A rotor, row by row in Fourier space

(a) A particle on a ring has H = (p − 1/4)² + V on 2π-periodic functions, with p = −i d/dθ and V = −4 cos θ − 2 cos 2θ. Enclose its lowest energy E₀.
(b) As in (a), with V = −4 cos θ − 4 cos 2θ.

Bounds are rounded outwards (lower ones down, upper ones up). Gaps and percentages come from the rounded numbers as printed.

(a) On e^(inθ), H has the diagonal dₙ = (n − 1/4)², with −2 at distance 1 and −1 at distance 2. For weights wₙ > 0, 2|ab| ≤ ta² + b²/t with t = wₘ/wₙ on each link shows that H ≥ E if (dₙ − E)wₙ ≥ Σ|Hₙₘ|wₘ, summed over m ≠ n, in every row. Start from w = 1 and raise the weights to the least integers that work.

For E = −4 the weights are 2, 4, 9, 13, 11, 6, 3 at n = −3, …, 3:
  n = −3: (233/16)·2 = 233/8 ≥ 2(1 + 4) + (1 + 9) = 20
  n = −2: (145/16)·4 = 145/4 ≥ 2(2 + 9) + (1 + 13) = 36
  n = −1: (89/16)·9 = 801/16 ≥ 2(4 + 13) + (2 + 11) = 47
  n = 0: (65/16)·13 = 845/16 ≥ 2(9 + 11) + (4 + 6) = 50
  n = 1: (73/16)·11 = 803/16 ≥ 2(13 + 6) + (9 + 3) = 50
  n = 2: (113/16)·6 = 339/8 ≥ 2(11 + 3) + (13 + 1) = 42
  n = 3: (185/16)·3 = 555/16 ≥ 2(6 + 1) + (11 + 1) = 26
Further out w = 1, the left side is at least 289/16 and the right at most 15. So E₀ ≥ −4.

For E = −19/5 the weights are 2, 5, 14, 32, 48, 42, 23, 9, 3 at n = −4, …, 4:
  n = −4: (1749/80)·2 = 1749/40 ≥ 2(1 + 5) + (1 + 14) = 27
  n = −3: (1149/80)·5 = 1149/16 ≥ 2(2 + 14) + (1 + 32) = 65
  n = −2: (709/80)·14 = 4963/40 ≥ 2(5 + 32) + (2 + 48) = 124
  n = −1: (429/80)·32 = 858/5 ≥ 2(14 + 48) + (5 + 42) = 171
  n = 0: (309/80)·48 = 927/5 ≥ 2(32 + 42) + (14 + 23) = 185
  n = 1: (349/80)·42 = 7329/40 ≥ 2(48 + 23) + (32 + 9) = 183
  n = 2: (549/80)·23 = 12627/80 ≥ 2(42 + 9) + (48 + 3) = 153
  n = 3: (909/80)·9 = 8181/80 ≥ 2(23 + 3) + (42 + 1) = 95
  n = 4: (1429/80)·3 = 4287/80 ≥ 2(9 + 1) + (23 + 1) = 44
Further out w = 1, the left side is at least 2109/80 and the right at most 18. So E₀ ≥ −19/5 = −3.8.

The amplitudes 1, 4, 9, 13, 11, 6, 2, 1 from n = −3 give E₀ ≤ [169/16 + 81 + 2025/16 + 169/16 + 1089/16 + 441/4 + 121/4 + 225/16 − 4(4 + 36 + 117 + 143 + 66 + 12 + 2) − 2(9 + 52 + 99 + 78 + 22 + 6)]/(1 + 16 + 81 + 169 + 121 + 36 + 4 + 1) = −8537/2288 < −3.731.

So −3.800 ≤ E₀ ≤ −3.731, a gap of 3.1% of the zero-point energy (2.25). Numerically (uncertified) E₀ ≈ −3.7500. On the same scale the lower bounds −4.000 and −3.800 miss it by 11% and 2.2%, and the upper by 0.84%.

(b) On e^(inθ), H has the diagonal dₙ = (n − 1/4)², with −2 at distance 1 and −2 at distance 2.

For E = −11/2 the weights are 2, 4, 8, 10, 9, 6, 3, 2 at n = −3, …, 4:
  n = −3: (257/16)·2 = 257/8 ≥ 2(1 + 4) + 2(1 + 8) = 28
  n = −2: (169/16)·4 = 169/4 ≥ 2(2 + 8) + 2(1 + 10) = 42
  n = −1: (113/16)·8 = 113/2 ≥ 2(4 + 10) + 2(2 + 9) = 50
  n = 0: (89/16)·10 = 445/8 ≥ 2(8 + 9) + 2(4 + 6) = 54
  n = 1: (97/16)·9 = 873/16 ≥ 2(10 + 6) + 2(8 + 3) = 54
  n = 2: (137/16)·6 = 411/8 ≥ 2(9 + 3) + 2(10 + 2) = 48
  n = 3: (209/16)·3 = 627/16 ≥ 2(6 + 2) + 2(9 + 1) = 36
  n = 4: (313/16)·2 = 313/8 ≥ 2(3 + 1) + 2(6 + 1) = 22
Further out w = 1, the left side is at least 377/16 and the right at most 16. So E₀ ≥ −11/2 = −5.5.

For E = −31/6 the weights are 2, 4, 9, 17, 23, 21, 13, 6, 3 at n = −4, …, 4:
  n = −4: (1115/48)·2 = 1115/24 ≥ 2(1 + 4) + 2(1 + 9) = 30
  n = −3: (755/48)·4 = 755/12 ≥ 2(2 + 9) + 2(1 + 17) = 58
  n = −2: (491/48)·9 = 1473/16 ≥ 2(4 + 17) + 2(2 + 23) = 92
  n = −1: (323/48)·17 = 5491/48 ≥ 2(9 + 23) + 2(4 + 21) = 114
  n = 0: (251/48)·23 = 5773/48 ≥ 2(17 + 21) + 2(9 + 13) = 120
  n = 1: (275/48)·21 = 1925/16 ≥ 2(23 + 13) + 2(17 + 6) = 118
  n = 2: (395/48)·13 = 5135/48 ≥ 2(21 + 6) + 2(23 + 3) = 106
  n = 3: (611/48)·6 = 611/8 ≥ 2(13 + 3) + 2(21 + 1) = 76
  n = 4: (923/48)·3 = 923/16 ≥ 2(6 + 1) + 2(13 + 1) = 42
Further out w = 1, the left side is at least 1331/48 and the right at most 22. So E₀ ≥ −31/6 > −5.167.

The amplitudes 1, 2, 5, 9, 12, 11, 7, 3, 1 from n = −4 give E₀ ≤ [289/16 + 169/4 + 2025/16 + 2025/16 + 9 + 1089/16 + 2401/16 + 1089/16 + 225/16 − 4(2 + 10 + 45 + 108 + 132 + 77 + 21 + 3) − 4(5 + 18 + 60 + 99 + 84 + 33 + 7)]/(1 + 4 + 25 + 81 + 144 + 121 + 49 + 9 + 1) = −35093/6960 < −5.042.

So −5.167 ≤ E₀ ≤ −5.042, a gap of 4.3% of the zero-point energy (2.94). Numerically (uncertified) E₀ ≈ −5.0648. On the same scale the lower bounds −5.500 and −5.167 miss it by 15% and 3.5%, and the upper by 0.78%.